BH₃⁷⁺ as a rectangle: a lower bound from the local energy, built term by term

An electron moves around these fixed nuclei, with positions (x, y, z) in bohr:
  1: charge 5 at (0.008, 0.006, 0)
  2: charge 1 at (0.008, −0.354, 0)
  3: charge 1 at (−0.496, 0.006, 0)
  4: charge 1 at (−0.496, −0.354, 0)
E is the ground-state energy. In atomic units, without the constant repulsion between the nuclei, H = −∇²/2 + V, where V is the sum over the nuclei of −(charge)/(distance from the nucleus). Write Δ for ∇².
A variational calculation with many Gaussians gives E ≈ −18.845 (computed). The task is to prove a lower bound without a basis set.

Terms that are alike share a coefficient, and are written as sums:
  Σ is over all the nuclei
  Σ_A is over nucleus 1
  Σ_B is over nucleus 2
  Σ_C is over nucleus 3
  Σ_D is over nucleus 4
  Σ_K is over the pair (1, 2), 0.36 apart
  Σ_L is over the pair (3, 4), 0.36 apart
  Σ_M is over the pair (1, 3), 0.50 apart
  Σ_N is over the pair (2, 4), 0.50 apart
  Σ_O is over the pair (1, 4), 0.62 apart
  Σ_P is over the pair (2, 3), 0.62 apart
Inside a sum, a is the electron's distance from the first nucleus and b from the second. So |∇a| = 1 and Δa = 2/a, and c = ∇a·∇b is the cosine of the angle between the directions to the two nuclei. Also r² = x² + y² + z².

The local energy of φ = exp(−S) is
  W = Hφ/φ = V + ΔS/2 − |∇S|²/2.
For any state ψ, integration by parts gives ⟨ψ|H − W|ψ⟩ = ∫|∇ψ − ψ∇φ/φ|²/2 ≥ 0, so E ≥ inf W (Barta's inequality). Here S must be finite inside the region. It may have cusps, but no kink across a surface, which would add a delta function to W. W is concave in the coefficients of S, so optimizing them is a convex problem with one constraint for each configuration, and only a few constraints are active. Adding a multiple of f to S changes W at the rate Δf/2 − ∇S·∇f. It can raise the best bound by at most its coefficient times the sum of these rates, weighted by the active constraints' Lagrange multipliers. Limits are for ε → 0⁺. Where W diverges, the constraint is that its leading coefficient is not negative, and the rates are those of that coefficient. The rates use the printed coefficients. Multipliers and optimized values are only computed. The multipliers add up to 1, apart from those where W diverges, and negligible ones are left out. “Proved” means that W ≥ the bound was verified for all configurations by interval arithmetic on boxes, with 1/r as a coordinate far away, and with each pole bounded through its coefficient. Proved bounds are rounded down, and the gaps and their percentages come from the bounds and E as printed.

Start with S = α Σ_A(a) + β Σ_B(a) + γ Σ_C(a) + δ Σ_D(a), a product of orbitals on all the nuclei. W's poles at the nuclei must not be negative, so α ≥ 5, β ≥ 1, γ ≥ 1 and δ ≥ 1. But far away all the ∇a are parallel, so |∇S|² tends to at least 64, and the best bound is only −32. S needs each cusp only near its own nucleus.

Each new term comes from a scan of simple ones, with additive constants sized from the variational calculation. Every candidate in turn is added, with all the coefficients roughly optimized, and one is picked by how close its bound comes to the computed E, with a penalty for a long formula. The other candidates shown are sampled afterwards, favouring those that gain, but leaving out any that beat it or nearly tie. Pairs of the candidates shown are tried too, though some may be skipped. A pair is kept only if it looks clearly better than those tried that include the term picked and have no tiny coefficient. The search also tries dropping a term that it added earlier. These tries are reported only when they are adopted.

Round 1. About 430 candidates are tried for a term ηf, including these:
  f = Σ_L((a − b)³), Δf = Σ_L(−6a²/b + 30a + 6b²/a − 30b − 12ac + 12bc).
  f = Σ_O(ab/(a + b)), Δf = Σ_O(2a/(b(a + b)) + 2b/(a(a + b)) + 2c/(a + b) − 2a(2 + c)/(a + b)² − 2b(2 + c)/(a + b)² + 4ab(1 + c)/(a + b)³).
  f = Σ_O(1/(0.2 + ab)), Δf = Σ_O(−2a/(b(0.2 + ab)²) − 2b/(a(0.2 + ab)²) − 2c/(0.2 + ab)² + 2a²/(0.2 + ab)³ + 2b²/(0.2 + ab)³ + 4abc/(0.2 + ab)³).
  f = ln(5 Σ_A(exp(−4a)) + Σ_B(exp(−4a)) + Σ_C(exp(−4a)) + Σ_D(exp(−4a))).
With all the coefficients optimized again:
  f | best η | bound
  Σ_L((a − b)³) | no gain (meaning under about 1% of what is left to gain)
  Σ_O(ab/(a + b)) | 2.6 | −20.9
  Σ_O(1/(0.2 + ab)) | −0.26 | −23.8
  ln(5 Σ_A(exp(−4a)) + Σ_B(exp(−4a)) + Σ_C(exp(−4a)) + Σ_D(exp(−4a))) | −0.55 | −19.3
Keep ln(5 Σ_A(exp(−4a)) + Σ_B(exp(−4a)) + Σ_C(exp(−4a)) + Σ_D(exp(−4a))), so that S = α Σ_A(a) + β Σ_B(a) + γ Σ_C(a) + δ Σ_D(a) + η ln(5 Σ_A(exp(−4a)) + Σ_B(exp(−4a)) + Σ_C(exp(−4a)) + Σ_D(exp(−4a))).
With η = −0.55, δ = 0.2, γ = 0.04, β = 0.13 and α = 3.08, E ≥ −19.3 is proved, which leaves a gap of 0.46 to the computed E.
At the optimum, the active constraints are:
  (1) (−0.1, −0.23, 0.17), 0.24 from nucleus 2: multiplier 0.43
  (2) (0.09, 0.106, 0), 0.13 from nucleus 1: multiplier 0.38
  (3) (−0.19, 0.15, 0), 0.24 from nucleus 1: multiplier 0.16
  (4) (−0.13, −0.38, 0), 0.14 from nucleus 2: multiplier 0.03

Round 2. About 410 candidates are tried for a term ζf, including these:
  f = Σ_P(a/(a + b)), Δf = Σ_P(2/(a(a + b)) − 2(2 + c)/(a + b)² − 2a/(b(a + b)²) + 4a(1 + c)/(a + b)³).
  f = Σ_N(b/(1 + a)), Δf = Σ_N(2/(b(1 + a)) − 2b/(a(1 + a)²) − 2c/(1 + a)² + 2b/(1 + a)³).
  f = Σ_K(ln(a + b)), Δf = Σ_K(2/(a(a + b)) + 2/(b(a + b)) − 2(1 + c)/(a + b)²).
  f = y²/(0.2 + r²), Δf = 2/(0.2 + r²) − 14y²/(0.2 + r²)² + 8r²y²/(0.2 + r²)³.
  f = Σ_N(ln(a² + b²)), Δf = Σ_N(12/(a² + b²) − 4a²/(a² + b²)² − 4b²/(a² + b²)² − 8abc/(a² + b²)²).
  f = Σ_N(1/(a + b)), Δf = Σ_N(−2/(a(a + b)²) − 2/(b(a + b)²) + 4(1 + c)/(a + b)³).
With all the coefficients optimized again:
  f | rates at (1), (2), (3), (4) | weighted sum | best ζ | bound
  Σ_P(a/(a + b)) | 2.2, −0.53, −4.2, 5.0 | 0.22 | no gain
  Σ_N(b/(1 + a)) | 1.9, −2.0, 0.97, 3.2 | 0.31 | 0.10 | −19.26
  Σ_K(ln(a + b)) | −0.75, −6.3, −7.4, −0.20 | −3.9 | −0.047 | −19.15
  y²/(0.2 + r²) | −3.4, −0.81, −1.4, −7.9 | −2.2 | −0.0067 | −19.27
  Σ_N(ln(a² + b²)) | 16, −13, −5.2, 36 | 2.2 | 0.013 | −19.27
  Σ_N(1/(a + b)) | −6.9, 6.6, 3.8, −34 | −0.87 | no gain
Keep Σ_K(ln(a + b)), so that S = α Σ_A(a) + β Σ_B(a) + γ Σ_C(a) + δ Σ_D(a) + η ln(5 Σ_A(exp(−4a)) + Σ_B(exp(−4a)) + Σ_C(exp(−4a)) + Σ_D(exp(−4a))) + ζ Σ_K(ln(a + b)).
With ζ = −0.047, η = −0.54, δ = 0.1, γ = 0.124, β = 0.29 and α = 3.151, E ≥ −19.17 is proved, which leaves a gap of 0.33.
At the optimum, the active constraints are:
  (1) (−0.21, −0.11, 0.27), 0.37 from nucleus 1: multiplier 0.42
  (2) (0.08, 0.08, 0), 0.10 from nucleus 1: multiplier 0.28
  (3) (0.01, −0.19, 0), 0.16 from nucleus 2: multiplier 0.15
  (4) (−0.17, 0.24, 0), 0.29 from nucleus 1: multiplier 0.11
  (5) (−0.66, −0.12, 0), 0.21 from nucleus 3: multiplier 0.04

Round 3. About 410 candidates are tried for a term κf, including these:
  f = Σ_L(a/(1 + b)), Δf = Σ_L(2/(a(1 + b)) − 2a/(b(1 + b)²) − 2c/(1 + b)² + 2a/(1 + b)³).
  f = Σ_O(b/(1 + a)), Δf = Σ_O(2/(b(1 + a)) − 2b/(a(1 + a)²) − 2c/(1 + a)² + 2b/(1 + a)³).
  f = Σ_M(ln(a + b)), Δf = Σ_M(2/(a(a + b)) + 2/(b(a + b)) − 2(1 + c)/(a + b)²).
  f = Σ_D(1/(0.02 + a²)), Δf = Σ_D(8a²/(0.02 + a²)³ − 6/(0.02 + a²)²).
  f = x/(0.05 + r²)², Δf = 24r²x/(0.05 + r²)⁴ − 20x/(0.05 + r²)³.
  f = x²/√(0.2 + r²), Δf = −7x²/((0.2 + r²)√(0.2 + r²)) + 3r²x²/((0.2 + r²)²√(0.2 + r²)) + 2/√(0.2 + r²).
  f = Σ_L(b/(1 + a)), Δf = Σ_L(2/(b(1 + a)) − 2b/(a(1 + a)²) − 2c/(1 + a)² + 2b/(1 + a)³).
With all the coefficients optimized again:
  f | rates at (1), (2), (3), (4), (5) | weighted sum | best κ | bound
  Σ_L(a/(1 + b)) | 0.26, −0.89, −0.84, 1.1, 0.29 | −0.13 | −0.23 | −19.14
  Σ_O(b/(1 + a)) | 2.2, −6.4, 2.5, −0.14, 0.89 | −0.47 | −0.36 | −19.09
  Σ_M(ln(a + b)) | −3.2, −1.6, −1.3, −1.8, −6.2 | −2.4 | −0.047 | −19.08
  Σ_D(1/(0.02 + a²)) | 16, 30, −2.1, 20, 160 | 23 | 0.00082 | −19.14
  x/(0.05 + r²)² | −130, −2600, −85, −110, −57 | −810 | −0.00019 | −19.12
  x²/√(0.2 + r²) | −0.369, 0.653, 2.04, −0.109, −6.38 | 0.067 | no gain
  Σ_L(b/(1 + a)) | 0.92, −2.0, 1.6, −1.8, 0.95 | −0.094 | −0.092 | −19.15
Keep Σ_M(ln(a + b)), so that S = α Σ_A(a) + β Σ_B(a) + γ Σ_C(a) + δ Σ_D(a) + η ln(5 Σ_A(exp(−4a)) + Σ_B(exp(−4a)) + Σ_C(exp(−4a)) + Σ_D(exp(−4a))) + ζ Σ_K(ln(a + b)) + κ Σ_M(ln(a + b)).
With κ = −0.05, ζ = −0.034, η = −0.57, δ = 0.14, γ = 0.17, β = 0.23 and α = 3.104, E ≥ −19.09 is proved, which leaves a gap of 0.25.
At the optimum, the active constraints are:
  (1) (−0.12, −0.21, 0.3), 0.36 from nucleus 2: multiplier 0.33
  (2) (0.13, 0.11, 0), 0.16 from nucleus 1: multiplier 0.26
  (3) (−0.21, 0.09, 0), 0.23 from nucleus 1: multiplier 0.2
  (4) (0.03, −0.19, 0), 0.17 from nucleus 2: multiplier 0.12
  (5) (−0.14, −0.52, 0), 0.22 from nucleus 2: multiplier 0.09
  (6) (0.008 + ε, 0.006, 0), on nucleus 1: εW → α − 3.67η + 2.78ζ + 1.98κ − 5 (to three digits), multiplier 0.95

Round 4. About 410 candidates are tried for a term νf, including these:
  f = Σ_O(b/(1 + a)).
  f = Σ_N(ln(a² + b²)).
  f = ln(Σ(exp(−5a))), for which, with m for the sum, ∇m = Σ((−5 exp(−5a))∇a), Δm = Σ((25 − 10/a) exp(−5a)) and Δf = Δm/m − |∇m|²/m².
One more from the sample is left out, because its weighted sum of rates is unreliable.
With all the coefficients optimized again:
  f | rates at (1), (2), (3), (4), (5), (6) | weighted sum | best ν | bound
  Σ_O(b/(1 + a)) | 1.5, −4.3, 2.3, 1.9, 1.5, −0.62 | −0.39 | −0.21 | −19.033
  Σ_N(ln(a² + b²)) | 0.27, −13, −1.0, 16, 7.9, 0 | −0.86 | no gain
  ln(Σ(exp(−5a))) | 9.7, 2.3, −0.17, −14, 6.9, −3.9 | −1.0 | −0.019 | −19.072
Keep Σ_O(b/(1 + a)), so that S = α Σ_A(a) + β Σ_B(a) + γ Σ_C(a) + δ Σ_D(a) + η ln(5 Σ_A(exp(−4a)) + Σ_B(exp(−4a)) + Σ_C(exp(−4a)) + Σ_D(exp(−4a))) + ζ Σ_K(ln(a + b)) + κ Σ_M(ln(a + b)) + ν Σ_O(b/(1 + a)).
With ν = −0.2, κ = −0.04, ζ = −0.037, η = −0.52, δ = 0.26, γ = 0.196, β = 0.282 and α = 3.152, E ≥ −19.039 is proved, which leaves a gap of 0.19.
At the optimum, the active constraints are:
  (1) (0.13, 0.19, 0), 0.22 from nucleus 1: multiplier 0.52
  (2) (−0.15, −0.19, 0), 0.23 from nucleus 2: multiplier 0.15
  (3) (−0.2, 0, 0), 0.21 from nucleus 1: multiplier 0.13
  (4) (−0.14, −0.47, 0), 0.19 from nucleus 2: multiplier 0.11
  (5) (−0.02, −0.18, 0), 0.18 from nucleus 2: multiplier 0.09
  (6) (0.008 + ε, 0.006, 0), on nucleus 1: εW → α − 3.67η + 2.78ζ + 1.98κ − 0.619ν − 5 (to three digits), multiplier 0.75

Round 5. About 400 candidates are tried for a term τf, including these:
  f = Σ_P(1/(a + b)), Δf = Σ_P(−2/(a(a + b)²) − 2/(b(a + b)²) + 4(1 + c)/(a + b)³).
  f = Σ_D(a²/(1 + a)), Δf = Σ_D(6/(1 + a) − 6a/(1 + a)² + 2a²/(1 + a)³).
  f = Σ_P(ab/(a + b)), Δf = Σ_P(2a/(b(a + b)) + 2b/(a(a + b)) + 2c/(a + b) − 2a(2 + c)/(a + b)² − 2b(2 + c)/(a + b)² + 4ab(1 + c)/(a + b)³).
  f = y/√(0.2 + r²), Δf = 3r²y/((0.2 + r²)²√(0.2 + r²)) − 5y/((0.2 + r²)√(0.2 + r²)).
With all the coefficients optimized again:
  f | rates at (1), (2), (3), (4), (5), (6) | weighted sum | best τ | bound
  Σ_P(1/(a + b)) | 6.0, −20, −13, 4.4, −19, 0 | −2.8 | −0.014 | −19.014
  Σ_D(a²/(1 + a)) | −2.8, 3.4, 2.8, 1.5, 2.4, 0 | −0.20 | −0.18 | −19.016
  Σ_P(ab/(a + b)) | −1.8, 0.81, 1.5, −0.12, 4.2, 0 | −0.25 | −0.32 | −18.990
  y/√(0.2 + r²) | −11, 7.9, −0.68, 6.0, 11, 0 | −3.0 | −0.023 | −18.985
Keep y/√(0.2 + r²), so that S = α Σ_A(a) + β Σ_B(a) + γ Σ_C(a) + δ Σ_D(a) + η ln(5 Σ_A(exp(−4a)) + Σ_B(exp(−4a)) + Σ_C(exp(−4a)) + Σ_D(exp(−4a))) + ζ Σ_K(ln(a + b)) + κ Σ_M(ln(a + b)) + ν Σ_O(b/(1 + a)) + τy/√(0.2 + r²).
With τ = −0.023, ν = −0.3, κ = −0.017, ζ = −0.037, η = −0.48, δ = 0.385, γ = 0.139, β = 0.32 and α = 3.191, E ≥ −18.99 is proved, which leaves a gap of 0.15.

In all, S = 3.191 Σ_A(a) + 0.32 Σ_B(a) + 0.139 Σ_C(a) + 0.385 Σ_D(a) − 0.48 ln(5 Σ_A(exp(−4a)) + Σ_B(exp(−4a)) + Σ_C(exp(−4a)) + Σ_D(exp(−4a))) − 0.037 Σ_K(ln(a + b)) − 0.017 Σ_M(ln(a + b)) − 0.3 Σ_O(b/(1 + a)) − 0.023y/√(0.2 + r²)
gives E ≥ −18.99. The gap is 0.77% of the binding energy, −E.